Necessary and sufficient conditions for the finite-range well r³(1 − r) to bind

In the continuum in three dimensions, H = −∇² − g v(r) (ħ = 1, mass ½), with v(r) = r³(1 − r) for r < 1 and v = 0 beyond. For angular momenta ℓ = 0, 1, 2, 4, 5, 7 and 8, bound the coupling at which the first bound state appears.

Bounds and their coefficients are rounded outwards (lower bounds down, sufficient couplings up). The table of lower bounds and the errors come from the printed numbers.

With t = ln r and λ = ℓ + ½, a sector binds exactly when some w(t), which stands for √r times the radial function, has ∫(w′² + λ²w²) dt < g∫q w² dt, where q = r²v. Hölder's inequality and the sharp Sobolev inequality on the line then require g^p I(p) ≥ C(2λ)^(2p−1), with I(p) = ∫q^p dt and C = p^p Γ(p)²/((p − 1)^(p−1) Γ(2p)) (Glaser–Martin–Grosse–Thirring). p = 1 is Bargmann's condition.

I(1) = ∫₀¹ [r⁴ − r⁵] dr = 1/5 − 1/6 = 1/30 ≈ 0.0333333, so g ≥ 60λ
I(5/4) ≈ 0.0149239, so g ≥ 74.517λ^(6/5)
I(3/2) ≈ 0.00685498, so g ≥ 70.769λ^(4/3)
I(2) = ∫₀¹ [r⁹ − 2r¹⁰ + r¹¹] dr = 1/10 − 2/11 + 1/12 = 1/660 ≈ 0.00151515, so g ≥ 59.329λ^(3/2)
I(3) = ∫₀¹ [r¹⁴ − 3r¹⁵ + 3r¹⁶ − r¹⁷] dr = 1/15 − 3/16 + 3/17 − 1/18 = 1/12240 ≈ 0.0000816993, so g ≥ 44.501λ^(5/3)
I(4) = ∫₀¹ [r¹⁹ − 4r²⁰ + 6r²¹ − 4r²² + r²³] dr = 1/20 − 4/21 + 3/11 − 4/23 + 1/24 = 1/212520 ≈ 4.70544×10⁻⁶, so g ≥ 36.841λ^(7/4)
I(6) = ∫₀¹ [r²⁹ − 6r³⁰ + 15r³¹ − 20r³² + 15r³³ − 6r³⁴ + r³⁵] dr = 1/30 − 6/31 + 15/32 − 20/33 + 15/34 − 6/35 + 1/36 = 1/58433760 ≈ 1.71134×10⁻⁸, so g ≥ 29.390λ^(11/6)
p → ∞ is Hardy's bound. q peaks at r ≈ 0.833, where dq/dr = 5r⁴ − 6r⁵ vanishes, and q ≤ 0.06698 gives g ≥ 14.929λ².

The resulting lower bounds on g are:
ℓ | p = 1 | 5/4 | 3/2 | 2 | 3 | 4 | 6 | ∞
0 | 30.0 | 32.4 | 28.0 | 20.9 | 14.0 | 10.9 | 8.24 | 3.73
1 | 90.0 | 121.2 | 121.5 | 108 | 87.4 | 74.9 | 61.8 | 33.5
2 | 150 | 223 | 240.1 | 234 | 204 | 183 | 157 | 93.3
4 | 270 | 453 | 525 | 566 | 545 | 512 | 463 | 302
5 | 330 | 576 | 687 | 765 | 762 | 727 | 669 | 451
7 | 450 | 836 | 1038 | 1218 | 1278 | 1252 | 1181 | 839
8 | 510 | 971 | 1227 | 1470 | 1575 | 1558 | 1486 | 1078

Martin's s-wave condition is g² ∫v dr ∫r²v dr ≥ 1. Here ∫v dr = 1/4 − 1/5 = 1/20 = 0.05 and ∫r²v dr = 1/6 − 1/7 = 1/42 ≈ 0.0238095, so g ≥ 28.9.

Any trial w gives a sufficient coupling, the left side's integral over the right's. Calogero's has a kink at r = R, and the Sobolev optimizers are smooth.
ℓ = 0: √min(r/R, R/r) with R = 0.75 gives 1/0.027895, or 35.9. √sech(ln(r/0.7)) gives (3π/8)/0.0323443, or 36.5.
ℓ = 1: min(r/R, R/r)^(3/2) with R = 0.77 gives 3/0.020901, or 144. √sech(3 ln(r/0.73)) gives (9π/8)/0.0278491, or 126.91.
ℓ = 2: min(r/R, R/r)^(5/2) with R = 0.77 gives 5/0.016610, or 302. √sech(5 ln(r/0.76)) gives (15π/8)/0.0235196, or 250.5.
ℓ = 4: min(r/R, R/r)^(9/2) with R = 0.79 gives 9/0.01165804, or 772. sech(9 ln(r/0.77)/2) gives 12/0.0204573, or 586.6.
ℓ = 5: min(r/R, R/r)^(11/2) with R = 0.8 gives 11/0.010108, or 1089. sech(11 ln(r/0.78)/2) gives (44/3)/0.0182428, or 804.0.
ℓ = 7: min(r/R, R/r)^(15/2) with R = 0.81 gives 15/0.0079427, or 1889. sech²(15 ln(r/0.78)/4) gives 24/0.0182510, or 1315.0.
ℓ = 8: min(r/R, R/r)^(17/2) with R = 0.81 gives 17/0.0071613, or 2374. sech²(17 ln(r/0.79)/4) gives (136/5)/0.0168364, or 1615.6.

A validated node count gives the true thresholds, and relative errors are measured from the middle of its interval. The table has them for the better upper bound and for the best finite p above. Its last columns share out the latter's loss, unless that is negligible, between the two inequalities, in the true state (uncertified).
ℓ | between | upper bound's error | p | its error | Hölder's share | Sobolev's
0 | 34.07 and 34.08 | 5.4% | 5/4 | 4.9% | 81% | 19%
1 | 125.911 and 125.912 | 0.79% | 3/2 | 3.5% | 85% | 15%
2 | 248.30 and 248.31 | 0.88% | 3/2 | 3.3% | 81% | 19%
4 | 582.66 and 582.67 | 0.68% | 2 | 2.9% | 81% | 19%
5 | 794.21 and 794.22 | 1.2% | 2 | 3.7% | 75% | 25%
7 | 1305.75 and 1305.76 | 0.71% | 3 | 2.1% | 77% | 23%
8 | 1605.72 and 1605.73 | 0.61% | 3 | 1.9% | 78% | 22%